The monomer–dimer gas on the stacked dice lattice

The infinite stacked dice lattice has sites A, B and C in each cell (r₁,r₂,r₃). The bonds are A–A(0,0,1), A–B, A–B(−1,0,0), A–B(0,−1,0), B–B(0,0,1), B–C, B–C(−1,0,0), B–C(0,−1,0), C–C(0,0,1) and their translates, where a bare letter means cell 0. Dimers cover bonds, no two sharing a site, with activity z = 1. Bound the pressure p = lim (ln Z)/N per site.

Bounds are rounded outwards (lower ones down, upper ones up), and the gaps between them come from the printed numbers.

By Heilmann–Lieb the matching polynomial's roots are real, with squares x ≤ 4(8 − 1) = 28. So p is the mean of g(x) = ½ ln(1 + x), whose derivatives alternate in sign. By Godsil, ⟨xᵏ⟩ counts closed walks of length 2k on the tree of self-avoiding paths.

From A or C, the paths of 1, 2, … steps number 5, 29, 152, 752, 3854, and the closed walks of 2, 4, … steps 5, 5² + 2×4 + 3×7 = 54, 5³ + 2×5×29 + 2×4² + 3×7² + 152 = 746, then 11548 and 190542.
From B, the paths of 1, 2, … steps number 8, 38, 194, 998, 4970, and the closed walks of 2, 4, … steps 8, 8² + 6×4 + 2×7 = 102, 8³ + 2×8×38 + 6×4² + 2×7² + 194 = 1508, then 24106 and 404664.
With nine rings of 4 bonds per cell, the mean first departs from that on the tree of all non-reversing paths at k = 4: 15758 − 8×9/3 = 15734.

For k = 0, 1, …, the moments mₖ = ⟨xᵏ⟩ begin 1, 6, 70, 1000, 15734, 261916, 4524644, 80248160. The means of (28 − x)xᵏ begin 22, 98, 960, 12266, 178636, 2809004.

A Gauss, Radau or Lobatto rule replaces the spectrum by a few weighted nodes with the same moments up to order K, fixing none, one or both ends of x's range as nodes. The others are the roots of a polynomial that is orthogonal under the weight which vanishes at those ends. The rule integrates a Hermite interpolant of g, whose remainder has one sign, so rules with a node at 0 give lower bounds and the others upper bounds.
K = 1: Lobatto gives (11/14) g(0) + (3/14) g(28), so p ≥ 0.360.
   Gauss gives g(6), so p ≤ 0.973.
K = 2: Radau gives (17/35) g(0) + (18/35) g(35/3), so p ≥ 0.652.
   Radau gives (242/259) g(49/11) + (17/259) g(28) ≈ 0.793 + 0.111, so p ≤ 0.904.
K = 3: Lobatto gives 0.4284 g(0) + 0.54956 g(480/49) + 0.02202 g(28) ≈ 0 + 0.6537 + 0.0371, so p ≥ 0.690.
   Gauss, from the roots of 17x² − 290x + 550, gives 0.6990 g(2.173) + 0.3010 g(14.89) ≈ 0.404 + 0.416, so p ≤ 0.820.
K = 4: Radau, from the roots of 275x² − 6101x + 25345, gives 0.3152 g(0) + 0.4860 g(5.535) + 0.1988 g(16.65) ≈ 0 + 0.456 + 0.285, so p ≥ 0.741.
   Radau, from the roots of 2879x² − 43943x + 70117, gives 0.6492 g(1.810) + 0.3435 g(13.45) + 0.007284 g(28) ≈ 0.3354 + 0.4587 + 0.0123, so p ≤ 0.807.
K = 5: Lobatto, from the roots of 70117x² − 1432742x + 5258951, gives 0.2893 g(0) + 0.4745 g(4.796) + 0.2338 g(15.64) + 0.002448 g(28) ≈ 0 + 0.4169 + 0.3287 + 0.0041, so p ≥ 0.749.
   Gauss, from the roots of 7989x³ − 219856x² + 1463281x − 1378766, gives 0.5206 g(1.124) + 0.3400 g(8.648) + 0.1394 g(17.75) ≈ 0.1961 + 0.3853 + 0.2043, so p ≤ 0.786.

Gaps are relative to the last row's midpoint, p ≈ 0.771, and K = 9 is skipped.
K | p ≥ | p ≤ | gap/p
6 | 0.762 | 0.783 | 2.7%
7 | 0.764 | 0.776 | 1.6%
8 | 0.7681 | 0.7748 | 0.87%
10 | 0.7700 | 0.7724 | 0.31%
These rules and 10 exact moments took 1 s. The Mayer series begins 3 − 35/2 + 500/3 − 7867/4 ≈ −1815, with growing terms. At K = 8, knowing only x ≤ 56 gives p ≤ 0.7754, and having no ceiling p ≤ 0.7759, which multiply the gap by 1.1 and 1.2.

The covered share of the sites is ρ = ⟨zx/(1 + zx)⟩. Its derivatives in x alternate too, and the rules without the top node are Padé approximants. These are the first few.
ρ ≤ 6z/(1 + 6z) ≤ 0.8572
ρ ≥ 18z/(3 + 35z) ≥ 0.4736
ρ ≤ (102z + 550z²)/(17 + 290z + 550z²) ≤ 0.7608
ρ ≥ (1650z + 17356z²)/(275 + 6101z + 25345z²) ≥ 0.5991
ρ ≤ (47934z + 759906z² + 1378766z³)/(7989 + 219856z + 1463281z² + 1378766z³) ≤ 0.7123
K = 10 gives 0.667 ≤ ρ ≤ 0.679. The Bethe approximation, which ignores rings, gives p ≈ 0.7704, and that is not excluded by the bounds.